Spin-3/2 Ising model on the hexagonal lattice of chains, with J₁, J₂ and D

The infinite hexagonal lattice of chains consists of the integer points (x, y, z), with metric R² = 3x² + 3xy + 3y² + 2z². Each site has a doubled spin S = ±1 or ±3, and H = Σ J SᵢSⱼ + Σ D Sᵢ², counting each pair once, with couplings labelled by symmetry class.

class | R² | example | pairs per site
1 | 2 | (0,0,0) to (0,0,1) | 1
2 | 3 | (0,0,0) to (1,0,0) | 3

Bound the ground-state energy per site, E₀, for (J₁, J₂, D) = (1, 1, 2), (−6, 6, 11), (−3, 1, 1) and (4, 1, 1).

With spatial averages Q = ⟨S²⟩ and C = ⟨SᵢSⱼ⟩, the energy per site is E = J₁C₁ + 3J₂C₂ + DQ. An inequality that holds in every state of a small cluster can be averaged over all the cluster's symmetry images. That makes it a linear constraint on these moments in any configuration, periodic or not. Below, a, b, c, … are the values on a cluster's sites, in order, and brackets give the classes of their pairs. Each step adds a constraint that the last optimum violates, and minimizes E again. The steps were picked from a wider search, with the final certificate known.

For (1, 1, 2), E = 2Q + C₁ + 3C₂. Term by term, E ≥ −34 at the moments (Q, C₁, C₂) = (1, −9, −9).
On the pair a (0,0,0), b (1,0,0) [in class 2], ⟨(a+b)²⟩ = 2Q + 2C₂, so L₁ = Q + C₂ ≥ 0. It was −8 at the last optimum; now linear programming gives E ≥ −18 at (9, −9, −9).
On the equilateral triangle a (0,0,0), b (1,0,0), c (0,1,0) [all pairs in class 2], ⟨(a+b+c)²⟩ = 3Q + 6C₂ ≥ 1, as the sum is odd, so L₂ = −1 + 3Q + 6C₂ ≥ 0. It was −28; now E ≥ −8 at (1, −9, −1/3).
On (0,0,0), (0,0,1) [in class 1], ⟨(a+b)²⟩ = 2Q + 2C₁, so L₃ = Q + C₁ ≥ 0. It was −8; now E ≥ −4 at (9, −9, −13/3).
On the sites of L₂, ab + ac + bc ≥ −9 in all 4³ states, so L₄ = 3 + C₂ ≥ 0. It was −4/3; now E ≥ −8/3 at (19/3, −19/3, −3).
The certificate is E + 8/3 = (1/3)L₂ + L₃ + L₄, in which no term is negative. From above, a search of periodic cells suggests S = −1 where 2x − 2y + 3z ≡ 0 mod 6; S = +1 for 3; S = −3 for 1, 2; otherwise S = +3 (6-site cell). Per cell SᵢSⱼ sums to −38 over 6 and −54 over 18 pairs, which matches the optimum, so E₀ = −8/3.
Relative to the ordering energy (a uniformly random configuration’s energy minus this one’s), 10 + 8/3 = 38/3, the gap went 247%, 121%, 42%, 11%, 0, and dropping one constraint reopens it to 26% (L₂), 42% (L₃) or 11% (L₄). For general couplings the multipliers are (D − J₁)/3 on L₂, J₁ on L₃ and 2J₁ + 3J₂ − 2D on L₄. Varying D alone, the proof holds for 1 ≤ D ≤ 5/2. Below 1 the structure is beaten by S = −3 where y + z ≡ 0 mod 2; otherwise S = +3 (2-site cell), with moments (9, −9, −3).

For (−6, 6, 11), E = 11Q − 6C₁ + 18C₂. With L₁ to L₄, E ≥ −49 at (1, 9, −1/3).
On the sites of L₃, ⟨(a−b)²⟩ = 2Q − 2C₁, so L₅ = Q − C₁ ≥ 0. It was −8; now E ≥ −67/3 at (19/3, 19/3, −3).
The certificate is E + 67/3 = (5/3)L₂ + 8L₄ + 6L₅. Take S = −3 where x − y ≡ 0 mod 3; S = +3 for 2; otherwise S = +1 (3-site cell). Per cell SᵢSⱼ sums to 19 over 3 and −27 over 9 pairs, which matches the optimum, so E₀ = −67/3.
Relative to the ordering energy, 55 + 67/3 = 232/3, the gap went 34%, 0, and dropping one constraint reopens it to 22% (L₂), 14% (L₄) or 34% (L₅). The simpler choice of S = −3 where y ≡ 0 mod 2; otherwise S = +3 (2-site cell) has moments (9, 9, −3), so the certificate's nonzero term is L₂ = 8, and it lies (5/3)·8 = 40/3 above the lower bound.

For (−3, 1, 1), E = Q − 3C₁ + 3C₂. With L₁ to L₅, E ≥ −27 at (9, 9, −3).
The certificate is E + 27 = 3L₄ + L₅ + 2(9 − C₁). Take S = −3 where y ≡ 0 mod 2; otherwise S = +3 (2-site cell). Per cell SᵢSⱼ sums to 18 over 2 and −18 over 6 pairs, which matches the optimum, so E₀ = −27.
Relative to the ordering energy, 5 + 27 = 32, dropping one constraint reopens the gap to 13% (L₄) or 8.3% (L₅). For general couplings the multipliers are 3J₂ on L₄, D on L₅ and −J₁ − D on (9 − C₁). Varying D alone, the proof holds for 0 ≤ D ≤ 3. Above 3 the structure is beaten by S = −3 where x − y ≡ 0 mod 3; S = +3 for 2; otherwise S = +1 (3-site cell), with moments (19/3, 19/3, −3).

For (4, 1, 1), E = Q + 4C₁ + 3C₂. With L₁ to L₅, E ≥ −36 at (9, −9, −3).
The certificate is E + 36 = L₃ + 3L₄ + 3(9 + C₁). Take S = −3 where y + z ≡ 0 mod 2; otherwise S = +3 (2-site cell). Per cell SᵢSⱼ sums to −18 over 2 and −18 over 6 pairs, which matches the optimum, so E₀ = −36.
Relative to the ordering energy, 5 + 36 = 41, dropping one constraint reopens the gap to 6.5% (L₃) or 9.8% (L₄). As Q = 9 + L₃ − (9 + C₁), and Q ≤ 9 always, any configuration within ε of E₀ has 9 − (1/3)ε ≤ Q ≤ 9.

The searches whose results were kept took 0.2 s.